Necessary and sufficient conditions for the well sech⁴(r) to bind

In the continuum in three dimensions, H = −∇² − g v(r) (ħ = 1, mass ½), with v(r) = sech⁴(r). For angular momenta ℓ = 0, 1, 2, 4, 6, 7 and 10, bound the coupling at which the first bound state appears.

Bounds and their coefficients are rounded outwards (lower bounds down, sufficient couplings up). The table of lower bounds and the errors come from the printed numbers.

With t = ln r and λ = ℓ + ½, a sector binds exactly when some w(t), which stands for √r times the radial function, has ∫(w′² + λ²w²) dt < g∫q w² dt, where q = r²v. Hölder's inequality and the sharp Sobolev inequality on the line then require g^p I(p) ≥ C(2λ)^(2p−1), with I(p) = ∫q^p dt and C = p^p Γ(p)²/((p − 1)^(p−1) Γ(2p)) (Glaser–Martin–Grosse–Thirring). p = 1 is Bargmann's condition.

I(1) = ∫ r sech⁴(r) dr ≈ 0.295431, so g ≥ 6.7697λ
I(5/4) = ∫ r^(3/2) sech⁵(r) dr ≈ 0.174181, so g ≥ 10.436λ^(6/5)
I(3/2) = ∫ r² sech⁶(r) dr ≈ 0.105316, so g ≥ 11.451λ^(4/3)
I(2) = ∫ r³ sech⁸(r) dr ≈ 0.0403109, so g ≥ 11.502λ^(3/2)
I(3) = ∫ r⁵ sech¹²(r) dr ≈ 0.00651206, so g ≥ 10.340λ^(5/3)
I(4) = ∫ r⁷ sech¹⁶(r) dr ≈ 0.00112311, so g ≥ 9.3731λ^(7/4)
I(6) = ∫ r¹¹ sech²⁴(r) dr ≈ 0.0000366095, so g ≥ 8.1877λ^(11/6)
p → ∞ is Hardy's bound. q peaks at r ≈ 0.772, where dq/dr = 2r(1 − 2r tanh(r)) sech⁴(r) vanishes, and q ≤ 0.20048 gives g ≥ 4.9880λ².

The resulting lower bounds on g are:
ℓ | p = 1 | 5/4 | 3/2 | 2 | 3 | 4 | 6 | ∞
0 | 3.38 | 4.542 | 4.544 | 4.06 | 3.25 | 2.78 | 2.29 | 1.24
1 | 10.1 | 16.9 | 19.6 | 21.13 | 20.32 | 19.0 | 17.2 | 11.2
2 | 16.9 | 31.3 | 38.8 | 45.4 | 47.61 | 46.5 | 43.9 | 31.1
4 | 30.4 | 63.4 | 85.0 | 109 | 126.8 | 130.31 | 129.0 | 101
6 | 44.0 | 98.6 | 138 | 190 | 234 | 248.0 | 253.22 | 210
7 | 50.7 | 117 | 168 | 236 | 297 | 318 | 329.18 | 280
10 | 71.0 | 175 | 263 | 391 | 520 | 574 | 610.0 | 549

As v never rises, the s wave also needs √g ∫√v dr ≥ π/2 (Calogero–Cohn), and ∫√v dr ≈ 1.00000 gives g ≥ 2.46. Martin's s-wave condition is g² ∫v dr ∫r²v dr ≥ 1. Here ∫v dr ≈ 0.666667 and ∫r²v dr ≈ 0.214978, so g ≥ 2.64.

Any trial w gives a sufficient coupling, the left side's integral over the right's. Calogero's has a kink at r = R, and the Sobolev optimizers are smooth.
ℓ = 0: √min(r/R, R/r) with R = 0.7 gives 1/0.19143, or 5.23. √sech(ln(r/0.66)) gives (3π/8)/0.253222, or 4.653.
ℓ = 1: min(r/R, R/r)^(3/2) with R = 0.73 gives 3/0.10688, or 28.1. sech(3 ln(r/0.7)/2) gives 4/0.187754, or 21.305.
ℓ = 2: min(r/R, R/r)^(5/2) with R = 0.75 gives 5/0.072210, or 69.3. sech²(5 ln(r/0.72)/4) gives 8/0.167100, or 47.876.
ℓ = 4: min(r/R, R/r)^(9/2) with R = 0.77 gives 9/0.042881, or 210. sech³(3 ln(r/0.74)/2) gives (576/35)/0.125730, or 130.90.
ℓ = 6: min(r/R, R/r)^(13/2) with R = 0.77 gives 13/0.030258, or 430. sech⁵(13 ln(r/0.74)/10) gives (6656/231)/0.113632, or 253.58.
ℓ = 7: min(r/R, R/r)^(15/2) with R = 0.77 gives 15/0.026345, or 570. sech⁵(3 ln(r/0.75)/2) gives (2560/77)/0.1007016, or 330.16.
ℓ = 10: min(r/R, R/r)^(21/2) with R = 0.77 gives 21/0.018950, or 1109. sech⁸(21 ln(r/0.75)/16) gives (688128/12155)/0.0914918, or 618.78.

A validated node count gives the true thresholds, and relative errors are measured from the middle of its interval. The table has them for the better upper bound and for the best finite p above. Its last columns share out the latter's loss, unless that is negligible, between the two inequalities, in the true state (uncertified).
ℓ | between | upper bound's error | p | its error | Hölder's share | Sobolev's
0 | 4.6220 and 4.6221 | 0.67% | 3/2 | 1.7% | 75% | 25%
1 | 21.2623 and 21.2624 | 0.20% | 2 | 0.62% | 77% | 23%
2 | 47.7990 and 47.7991 | 0.16% | 3 | 0.40% | 73% | 27%
4 | 130.700 and 130.701 | 0.15% | 4 | 0.30% | 67% | 33%
6 | 253.456 and 253.457 | 0.049% | 6 | 0.093% | 70% | 30%
7 | 329.791 and 329.792 | 0.11% | 6 | 0.19% | 62% | 38%
10 | 618.638 and 618.639 | 0.023% | 6 | 1.4% | 54% | 46%